Twelve impenetrable particles of unequal masses

Point particles of masses 1, 1, 1, 1, 6, 6, 6, 6, 6, 1, 6 and 6 keep that order in a hard box of length 1. H = −Σ(1/mᵢ)∂ᵢ², and ψ vanishes at every contact, so this is a billiard in a 12-simplex. Bound its ground energy E, in units of π².

Bounds are rounded outwards (lower ones down, upper ones up). Percentages come from the printed bounds.

Equal masses m are free fermions with E = 650/m, and adding mass lowers E, so 325/3 ≤ E ≤ 650.

Let s₀, …, s₁₂ be the gaps. Their product φ is positive, and its local energy Hφ/φ, whose minimum is a lower bound (Barta), is 2/(s₀s₁) + 2/(s₁s₂) + 2/(s₂s₃) + 2/(s₃s₄) + 1/(3s₄s₅) + 1/(3s₅s₆) + 1/(3s₆s₇) + 1/(3s₇s₈) + 1/(3s₈s₉) + 2/(s₉s₁₀) + 1/(3s₁₀s₁₁) + 1/(3s₁₁s₁₂). Apply AM–GM with the weights (8, 5, 6, 7, 2, 3, 3, 4, 2, 8, 2, 5)/55. The resulting monomial is least at s = (8, 13, 11, 13, 9, 5, 6, 7, 6, 10, 10, 7, 5)/110, so π²E ≥ 8×55³/(5¹⁵·6¹⁸·7²¹·8²⁴·9⁹·10²⁰·11¹¹·12⁶·13²⁶·18⁶·24⁴·30⁵)^(1/55), or E ≥ 167.4.

Dropping the kinetic energy of every (k + 1)-th particle turns it into a wall that may stand anywhere. A block between walls costs e/length², and by Hölder the blocks together cost at least (Σ∛e)³. Unequal blocks are triangles and tetrahedra, certified by finite elements. Their e and all cube roots are rounded down.

k | frozen particles | blocks' masses and e | cost
1 | 1, 3, 5, 7, 9, 11 | (1) 1; (1) 1; (6) 1/6; (6) 1/6; (1) 1; (6) 1/6 | (1 + 1 + 0.550 + 0.550 + 1 + 0.550)³ ≥ 100.5
1 | 2, 4, 6, 8, 10, 12 | (1) 1; (1) 1; (6) 1/6; (6) 1/6; (6) 1/6; (6) 1/6 | (1 + 1 + 0.550 + 0.550 + 0.550 + 0.550)³ ≥ 74.08
2 | 1, 4, 7, 10 | (1, 1) 5; (6, 6) 5/6; (6, 6) 5/6; (6, 6) 5/6 | (1.709 + 0.941 + 0.941 + 0.941)³ ≥ 93.08
2 | 2, 5, 8, 11 | (1) 1; (1, 1) 5; (6, 6) 5/6; (6, 1) 2.475; (6) 1/6 | (1 + 1.709 + 0.941 + 1.352 + 0.550)³ ≥ 171.1
2 | 3, 6, 9, 12 | (1, 1) 5; (1, 6) 2.475; (6, 6) 5/6; (1, 6) 2.475 | (1.709 + 1.352 + 0.941 + 1.352)³ ≥ 153.4
3 | 1, 5, 9 | (1, 1, 1) 14; (6, 6, 6) 7/3; (1, 6, 6) 5.220 | (2.410 + 1.326 + 1.734)³ ≥ 163.6
3 | 2, 6, 10 | (1) 1; (1, 1, 6) 8.718; (6, 6, 6) 7/3; (6, 6) 5/6 | (1 + 2.058 + 1.326 + 0.941)³ ≥ 150.9
3 | 3, 7, 11 | (1, 1) 5; (1, 6, 6) 5.220; (6, 6, 1) 5.220; (6) 1/6 | (1.709 + 1.734 + 1.734 + 0.550)³ ≥ 187.8
3 | 4, 8, 12 | (1, 1, 1) 14; (6, 6, 6) 7/3; (6, 1, 6) 4.941 | (2.410 + 1.326 + 1.703)³ ≥ 160.9

Each particle moves in k of its k + 1 rows, so E ≥ 100.5 + 74.08 ≥ 174.5, E ≥ (93.08 + 171.1 + 153.4)/2 ≥ 208.7 and E ≥ (163.6 + 150.9 + 187.8 + 160.9)/3 ≥ 221.0. From above, try Πsᵃ, with a power a for each gap.

gap | adjacent Σ1/m | a | Σ(1/m)/(2a − 1) | mean s
s₀ | 1 | 7/4 | 2/5 | 4.5/55 = 0.082
s₁ | 1 + 1 = 2 | 9/4 | 4/7 | 5.5/55 = 0.100
s₂ | 1 + 1 = 2 | 9/4 | 4/7 | 5.5/55 = 0.100
s₃ | 1 + 1 = 2 | 9/4 | 4/7 | 5.5/55 = 0.100
s₄ | 1 + 1/6 = 7/6 | 7/4 | 7/15 | 4.5/55 = 0.082
s₅ | 1/6 + 1/6 = 1/3 | 5/4 | 2/9 | 3.5/55 = 0.064
s₆ | 1/6 + 1/6 = 1/3 | 5/4 | 2/9 | 3.5/55 = 0.064
s₇ | 1/6 + 1/6 = 1/3 | 5/4 | 2/9 | 3.5/55 = 0.064
s₈ | 1/6 + 1/6 = 1/3 | 5/4 | 2/9 | 3.5/55 = 0.064
s₉ | 1/6 + 1 = 7/6 | 7/4 | 7/15 | 4.5/55 = 0.082
s₁₀ | 1 + 1/6 = 7/6 | 7/4 | 7/15 | 4.5/55 = 0.082
s₁₁ | 1/6 + 1/6 = 1/3 | 5/4 | 2/9 | 3.5/55 = 0.064
s₁₂ | 1/6 | 1 | 1/6 | 3/55 = 0.055

With Σ(2a + 1) = 55 and the fourth column's sum, Dirichlet's integral gives π²E ≤ 54×53×(3019/630)/4. A polynomial factor improves on it:

degree | terms | E ≤ | excess over 221.0 | time
0 | 1 | 347.5 | 57% | 10 ms
1 | 13 | 338.4 | 53% | 10 ms
2 | 91 | 314.9 | 42% | 30 ms
3 | 455 | 304.7 | 38% | 0.6 s

So 221.0 ≤ E ≤ 304.7, where the lower bound is that of k = 3. The last trial state has the mean gaps (0.083, 0.106, 0.107, 0.107, 0.087, 0.059, 0.058, 0.058, 0.058, 0.085, 0.085, 0.058, 0.048), which as rounded add up to 0.999.